Concavity in a coupling for a lattice exciton on two triangles that share a side

The bonds ⟨ij⟩ are 1–2, 1–3, 2–3, 2–4, 3–4. An electron hops with amplitude −t and a hole with −t′. They have energy U on the same site and V on bonded sites. Bound the lowest eigenvalue E(U) over the whole range given, and at its midpoint the ground-state mean O of dH/dU, which is the projector on sharing a site.
  (a) t = 3; t′ = 4; V = 0; −10 ≤ U ≤ −6
  (b) t = 2; t′ = 1; V = 0; −6 ≤ U ≤ 0
  (c) t = 1; t′ = 3; V = −2; −7 ≤ U ≤ −5
  (d) t = 3; t′ = 1; V = 0; −8 ≤ U ≤ −4

Bounds are rounded outwards (lower ones down, upper ones up). Percentages come from the rounded numbers as printed.

(a) Let ψ depend on the particles' sites, in the order named. No off-diagonal element is positive, so by Perron–Frobenius some ground state is nonnegative and has every symmetry. Up to the site permutations (1 4) and (2 3), the amplitudes (with their weights) are ψ₁ on [1,1] (2), ψ₂ on [1,2] (4), ψ₃ on [1,4] (2), ψ₄ on [2,1] (4), ψ₅ on [2,2] (2), ψ₆ on [2,3] (2). The weight w counts the configurations that share an amplitude. H is symmetric for the squared norm Σ wψ², and ⟨H⟩ = Σ wψ(Hψ)/Σ wψ². On the amplitudes, H acts as
  (Hψ)₁ = Uψ₁ − 8ψ₂ − 6ψ₄
  (Hψ)₂ = −4ψ₁ − 4ψ₂ − 4ψ₃ − 3ψ₅ − 3ψ₆
  (Hψ)₃ = −8ψ₂ − 6ψ₄
  (Hψ)₄ = −3ψ₁ − 3ψ₃ − 3ψ₄ − 4ψ₅ − 4ψ₆
  (Hψ)₅ = −6ψ₂ − 8ψ₄ + Uψ₅ − 7ψ₆
  (Hψ)₆ = −6ψ₂ − 8ψ₄ − 7ψ₅

For any positive ψ, the lowest level is a weighted average of the entry-by-entry ratios Hψ/ψ, as the overlap of ψ with that nonnegative ground state shows. So the least ratio is a lower bound (Barta). Barta's bound at the two ends:
  at U = −10, ψ = (33, 27, 18, 28, 55, 36) gives Hψ = (−714, −585, −384, −601, −1188, −771) and E ≥ −65/3 ≥ −21.67
  at U = −6, ψ = (36, 35, 25, 36, 59, 46) gives Hψ = (−712, −699, −496, −711, −1174, −911) and E ≥ −699/35 ≥ −19.98
A minimum of linear functions is concave, so in between E lies above the chord through these bounds: E ≥ −17.445 + 0.4225U.

The trial state (8, 7, 5, 7, 13, 9) gives
  E ≤ [−1568 − 4088 − 980 − 4144 − 4186 − 3402 + (128 + 338)U]/(128 + 196 + 50 + 196 + 338 + 162) = (−18368 + 466U)/1070,
so −20.825 ≤ E(−8) ≤ −20.65. The midpoint's ground state is a trial state at both ends, so E(midpoint ± s) ≤ E(midpoint) ± sO. Thus (−19.98 + 20.65)/2 ≤ O ≤ (−20.65 + 21.67)/2, or 0.335 ≤ O ≤ 0.510. Numerically (uncertified) E(−8) ≈ −20.657 and O ≈ 0.426, so the range is 41% of |O|.

(b) Now
  (Hψ)₁ = Uψ₁ − 2ψ₂ − 4ψ₄
  (Hψ)₂ = −ψ₁ − ψ₂ − ψ₃ − 2ψ₅ − 2ψ₆
  (Hψ)₃ = −2ψ₂ − 4ψ₄
  (Hψ)₄ = −2ψ₁ − 2ψ₃ − 2ψ₄ − ψ₅ − ψ₆
  (Hψ)₅ = −4ψ₂ − 2ψ₄ + Uψ₅ − 3ψ₆
  (Hψ)₆ = −4ψ₂ − 2ψ₄ − 3ψ₅

Barta's bound at the two ends:
  at U = −6, ψ = (35, 25, 14, 23, 58, 32) gives Hψ = (−352, −254, −142, −234, −590, −320) and E ≥ −234/23 ≥ −10.18
  at U = 0, ψ = (25, 32, 25, 32, 41, 41) gives Hψ = (−192, −246, −192, −246, −315, −315) and E ≥ −123/16 ≥ −7.69
The chord gives E ≥ −7.69 + 0.415U.

The trial state (7, 7, 5, 7, 12, 9) gives
  E ≤ [−588 − 1708 − 420 − 1652 − 1656 − 1404 + (98 + 288)U]/(98 + 196 + 50 + 196 + 288 + 162) = (−7428 + 386U)/990,
so −8.935 ≤ E(−3) ≤ −8.67. The ends then give (−7.69 + 8.67)/3 ≤ O ≤ (−8.67 + 10.18)/3, or 0.326 ≤ O ≤ 0.504. Numerically E(−3) ≈ −8.677 and O ≈ 0.404, so the range is 44% of |O|.

(c) Now
  (Hψ)₁ = Uψ₁ − 6ψ₂ − 2ψ₄
  (Hψ)₂ = −3ψ₁ − 5ψ₂ − 3ψ₃ − ψ₅ − ψ₆
  (Hψ)₃ = −6ψ₂ − 2ψ₄
  (Hψ)₄ = −ψ₁ − ψ₃ − 3ψ₄ − 3ψ₅ − 3ψ₆
  (Hψ)₅ = −2ψ₂ − 6ψ₄ + Uψ₅ − 4ψ₆
  (Hψ)₆ = −2ψ₂ − 6ψ₄ − 4ψ₅ − 2ψ₆

Barta's bound at the two ends:
  at U = −7, ψ = (20, 17, 10, 19, 35, 24) gives Hψ = (−280, −234, −140, −264, −489, −336) and E ≥ −14
  at U = −5, ψ = (30, 30, 19, 32, 51, 41) gives Hψ = (−394, −389, −244, −421, −671, −538) and E ≥ −671/51 ≥ −13.16
The chord gives E ≥ −11.06 + 0.42U.

The trial state (9, 8, 5, 9, 15, 11) gives
  E ≤ [−1188 − 3456 − 660 − 4284 − 3420 − 3344 + (162 + 450)U]/(162 + 256 + 50 + 324 + 450 + 242) = (−16352 + 612U)/1484,
so −13.580 ≤ E(−6) ≤ −13.49. The ends then give (−13.16 + 13.49) ≤ O ≤ (−13.49 + 14), or 0.330 ≤ O ≤ 0.510. Numerically E(−6) ≈ −13.497 and O ≈ 0.415, so the range is 43% of |O|.

(d) Now
  (Hψ)₁ = Uψ₁ − 2ψ₂ − 6ψ₄
  (Hψ)₂ = −ψ₁ − ψ₂ − ψ₃ − 3ψ₅ − 3ψ₆
  (Hψ)₃ = −2ψ₂ − 6ψ₄
  (Hψ)₄ = −3ψ₁ − 3ψ₃ − 3ψ₄ − ψ₅ − ψ₆
  (Hψ)₅ = −6ψ₂ − 2ψ₄ + Uψ₅ − 4ψ₆
  (Hψ)₆ = −6ψ₂ − 2ψ₄ − 4ψ₅

Barta's bound at the two ends:
  at U = −8, ψ = (32, 24, 13, 21, 55, 30) gives Hψ = (−430, −324, −174, −283, −746, −406) and E ≥ −746/55 ≥ −13.57
  at U = −4, ψ = (30, 30, 20, 28, 51, 38) gives Hψ = (−348, −347, −228, −323, −592, −440) and E ≥ −592/51 ≥ −11.61
The chord gives E ≥ −9.65 + 0.49U.

The trial state (8, 7, 4, 6, 14, 9) gives
  E ≤ [−800 − 2464 − 400 − 1848 − 2520 − 1980 + (128 + 392)U]/(128 + 196 + 32 + 144 + 392 + 162) = (−10012 + 520U)/1054,
so −12.590 ≤ E(−6) ≤ −12.45. The ends then give (−11.61 + 12.45)/2 ≤ O ≤ (−12.45 + 13.57)/2, or 0.420 ≤ O ≤ 0.560. Numerically E(−6) ≈ −12.462 and O ≈ 0.486, so the range is 29% of |O|.